Testing the pair occupations of four fermion modes

Let pᵢ = ⟨nᵢ⟩ and pᵢⱼ = ⟨nᵢnⱼ⟩, in percent. Does any state, with any mixture of particle numbers, have these values?
  (a) p₁ = 64, p₂ = 62, p₃ = 68, p₄ = 58, p₁₂ = 30, p₁₃ = 36, p₁₄ = 36, p₂₃ = 38, p₂₄ = 24, p₃₄ = 36
  (b) p₁ = 50, p₂ = 65, p₃ = 25, p₄ = 30, p₁₂ = 30, p₁₃ = 10, p₁₄ = 10, p₂₃ = 15, p₂₄ = 15, p₃₄ = 25
  (c) p₁ = 30, p₂ = 32, p₃ = 84, p₄ = 66, p₁₂ = 12, p₁₃ = 30, p₁₄ = 30, p₂₃ = 22, p₂₄ = 22, p₃₄ = 66
  (d) p₁ = 50, p₂ = 46, p₃ = 38, p₄ = 52, p₁₂ = 14, p₁₃ = 18, p₁₄ = 16, p₂₃ = 12, p₂₄ = 14, p₃₄ = 20

(a) A two-body density matrix must obey the N-representability conditions D, G and Q. Their diagonal parts say that a pair's four outcomes have nonnegative probabilities, pᵢⱼ, pᵢ − pᵢⱼ, pⱼ − pᵢⱼ and 100 − pᵢ − pⱼ + pᵢⱼ:
modes | both | first only | second only | neither
1 2 | 30 | 34 | 32 | 4
1 3 | 36 | 28 | 32 | 4
1 4 | 36 | 28 | 22 | 14
2 3 | 38 | 24 | 30 | 8
2 4 | 24 | 38 | 34 | 4
3 4 | 36 | 32 | 22 | 10
For three modes, the unknown ⟨nᵢnⱼnₖ⟩ cancels between opposite outcomes. All three agree with probability 100 − pᵢ − pⱼ − pₖ + pᵢⱼ + pᵢₖ + pⱼₖ (the T1 condition), and i alone differs with pᵢ − pᵢⱼ − pᵢₖ + pⱼₖ (T2):
modes | agree | each alone differs
1 2 3 | 10 | 36, 30, 24
1 2 4 | 6 | 22, 44, 28
1 3 4 | 18 | 28, 32, 22
2 3 4 | 10 | 36, 18, 36

All pass. But X = n₁ + n₂ + n₃ + n₄ − 2 is a whole number, so X(X − 1)/2 ≥ 0. As n² = n, its mean in percent would be
  300 − 2p₁ − 2p₂ − 2p₃ − 2p₄ + p₁₂ + p₁₃ + p₁₄ + p₂₃ + p₂₄ + p₃₄ = 300 − 128 − 124 − 136 − 116 + 30 + 36 + 36 + 38 + 24 + 36 = −4,
so no state has these values.

(b) For pairs:
modes | both | first only | second only | neither
1 2 | 30 | 20 | 35 | 15
1 3 | 10 | 40 | 15 | 35
1 4 | 10 | 40 | 20 | 30
2 3 | 15 | 50 | 10 | 25
2 4 | 15 | 50 | 15 | 20
3 4 | 25 | 0 | 5 | 70
For triples:
modes | agree | each alone differs
1 2 3 | 15 | 25, 30, 30
1 2 4 | 10 | 25, 30, 35
1 3 4 | 40 | 55, 0, 5
2 3 4 | 35 | 60, 0, 5

All pass, and a mixture of occupations has these values: 5% 0001, 10% 0011, 30% 0100, 5% 0111, 20% 1000, 20% 1100, 10% 1111.

(c) For pairs:
modes | both | first only | second only | neither
1 2 | 12 | 18 | 20 | 50
1 3 | 30 | 0 | 54 | 16
1 4 | 30 | 0 | 36 | 34
2 3 | 22 | 10 | 62 | 6
2 4 | 22 | 10 | 44 | 24
3 4 | 66 | 18 | 0 | 16
For triples:
modes | agree | each alone differs
1 2 3 | 18 | 10, 28, 44
1 2 4 | 36 | 10, 28, 26
1 3 4 | 46 | 36, 18, 0
2 3 4 | 28 | 54, 18, 0

All pass, and a mixture of occupations has these values: 6% 0000, 18% 0010, 26% 0011, 10% 0100, 10% 0111, 18% 1011, 12% 1111.

(d) For pairs:
modes | both | first only | second only | neither
1 2 | 14 | 36 | 32 | 18
1 3 | 18 | 32 | 20 | 30
1 4 | 16 | 34 | 36 | 14
2 3 | 12 | 34 | 26 | 28
2 4 | 14 | 32 | 38 | 16
3 4 | 20 | 18 | 32 | 30
For triples:
modes | agree | each alone differs
1 2 3 | 10 | 30, 38, 22
1 2 4 | −4 | 34, 34, 36
1 3 4 | 14 | 36, 16, 34
2 3 4 | 10 | 40, 20, 30

The negative entry for modes 1, 2 and 4 rules them out. In another form, X = n₁ + n₂ + n₄ − 1 is a whole number, so X(X − 1)/2 ≥ 0. Its mean in percent would be
  100 − p₁ − p₂ − p₄ + p₁₂ + p₁₄ + p₂₄ = 100 − 50 − 46 − 52 + 14 + 16 + 14 = −4,
so no state has these values.